A particle in a floor plan of 14 rectangles

· · · A ·
· B C D E
F G H I J
K L M N ·

The columns are 3, 1, 1, 2 and 2 wide, and the rows, from the top, 1, 4, 3 and 1 high. Bound the lowest eigenvalue λ of the continuum −∇² in the lettered region, with ψ = 0 on its walls. Then bound the probabilities of some well-occupied rectangles.

Bounds, including those on probabilities, are rounded outwards (lower ones down, upper ones up). Gaps and the probabilities' ranges come from the printed bounds.

Enlarging the region lowers λ, so the enclosing 9×9 box gives λ ≥ π²(1/81 + 1/81) ≥ 0.2436. Rounding it into a disc of the same area 60 also lowers it (Faber–Krahn), so λ ≥ 2.4048²π/60 ≥ 0.3028. Along a wall-to-wall chord of length ℓ, the kinetic energy is at least π²/ℓ² per unit probability. Summed over the axis-parallel chords through a point, 1/ℓ² is 1/81 + 1/81 = 2/81 in I; 1/81 + 1/64 = 145/5184 in G and H; 1/81 + 1/49 = 130/3969 in J and N; 1/64 + 1/49 = 113/3136 in L and M; 1/81 + 1/36 = 13/324 in D; 1/64 + 1/36 = 25/576 in B and C; and no less in A, E, F and K. So λ ≥ 2π²/81 ≥ 0.2436.

The inscribed 6×7 rectangle BCDEGHIJ gives λ ≤ 85π²/1764 ≤ 0.4756. A better trial state mixes the normalized ground states of two rectangles, each extended by zero: u₁ on BCDEGHIJ (6×7, level 0.4756) and u₂ on FGHIKLMN (7×4, level 0.8183). Where they overlap, (∫uᵢuⱼ, ∫∇uᵢ·∇uⱼ) is (0.210, −0.0259) for u₁u₂. These are rounded to the safe side, and ψ = 10u₁ + 3u₂ has ∫ψ² ≥ 121.6 and ∫|∇ψ|² ≤ 53.3707, so λ ≤ 0.4390.

Hersch's method gives each shared edge its own number p, and adds p∫ψ² over that edge to the energy on one side and −p∫ψ² on the other, which changes nothing in total. Each rectangle then separates into intervals with these Robin coefficients at their ends (∞ at walls), and λ is at least the lowest rectangle's level. The table gives each interval's two coefficients and its ground state, with rounded constants and coordinates measured within the rectangle, and adds up the exact levels, each rounded down.

rectangle | x ends: ground state | y ends: ground state | level ≥
A | (∞, ∞): sin(πx/2) | (−1.61, ∞): sinh(1.44(1−y)) | 2.467 − 2.069 = 0.398
B | (∞, −0.81): sin(0.741x) | (−0.44, ∞): sinh(0.407(4−y)) | 0.548 − 0.167 = 0.381
C | (0.81, −0.26): sin(0.535x + 0.58) | (−0.1, ∞): sin(0.316(4−y)) | 0.285 + 0.099 = 0.384
D | (0.26, 0.35): cos(0.524x − 0.46) | (−0.02, 1.61): sin(0.327(4−y) + 0.20) | 0.275 + 0.107 = 0.382
E | (−0.35, ∞): sin(0.460(2−x)) | (0.03, ∞): sin(0.411(4−y)) | 0.211 + 0.168 = 0.379
F | (∞, −0.56): sinh(0.510x) | (0.9, ∞): sin(0.804(3−y)) | −0.260 + 0.646 = 0.386
G | (0.56, −0.31): sin(0.266x + 0.44) | (0.88, 0.44): sin(0.558y + 0.57) | 0.070 + 0.311 = 0.381
H | (0.31, −0.08): cos(0.436x − 0.62) | (0.87, 0.1): sin(0.441y + 0.47) | 0.190 + 0.194 = 0.384
I | (0.08, 0.41): cos(0.454x − 0.17) | (1.11, 0.02): sin(0.419y + 0.36) | 0.206 + 0.175 = 0.381
J | (−0.41, ∞): sin(0.361(2−x)) | (∞, −0.03): sin(0.504y) | 0.130 + 0.253 = 0.383
K | (∞, −0.23): sin(0.312x) | (∞, −0.9): sin(0.542y) | 0.097 + 0.294 = 0.391
L | (0.23, −0.16): cos(0.180x − 0.91) | (∞, −0.88): sin(0.593y) | 0.032 + 0.351 = 0.383
M | (0.16, −0.13): sin(0.0954x + 0.54) | (∞, −0.87): sin(0.616y) | 0.009 + 0.380 = 0.389
N | (0.13, ∞): sin(0.860(2−x)) | (∞, −1.11): sinh(0.581y) | 0.740 − 0.338 = 0.402

Hence λ ≥ 0.379, set by E. Subdividing tightens this. Each row below uses the optimal p on its grid for the lower bound, and Rayleigh–Ritz with piecewise biquadratic functions for the upper one. Graded parts grow as 1:3:5:… from both ends.

parts per side | numbers p | functions | lower | upper | gap/upper | time
1 | 19 | 39 | 0.383 | 0.409 | 6.4% | 10 ms
2 equal | 94 | 189 | 0.391 | 0.406 | 3.7% | 20 ms
4 equal | 412 | 825 | 0.3970 | 0.4038 | 1.7% | 50 ms
8 equal | 1720 | 3441 | 0.4001 | 0.4033 | 0.79% | 0.2 s
8 graded | 1720 | 3441 | 0.4014 | 0.4030 | 0.40% | 0.2 s
16 graded | 7024 | 14049 | 0.40246 | 0.40289 | 0.11% | 1.1 s

The certificate's 0.379 closes 76% of the gap between Faber–Krahn's 0.3028 and the upper bound 0.40289.

Add a potential ±v where the ground state has probability P. As a trial state it gives λ(±v) ≤ λ ± vP, so with λ ≤ 0.40289, Hersch's lower bounds on λ(+v) and λ(−v) confine P.

place | v | λ(+v) ≥ | λ(−v) ≥ | proved range of P | best trial state
D | 0.05 | 0.41619 | 0.38711 | 26.6% to 31.6% | 29.1%
I | 0.05 | 0.41462 | 0.38903 | 23.4% to 27.8% | 25.6%
H | 0.1 | 0.41302 | 0.39017 | 10.1% to 12.8% | 11.4%
C | 0.1 | 0.41060 | 0.39296 | 7.7% to 10.0% | 8.8%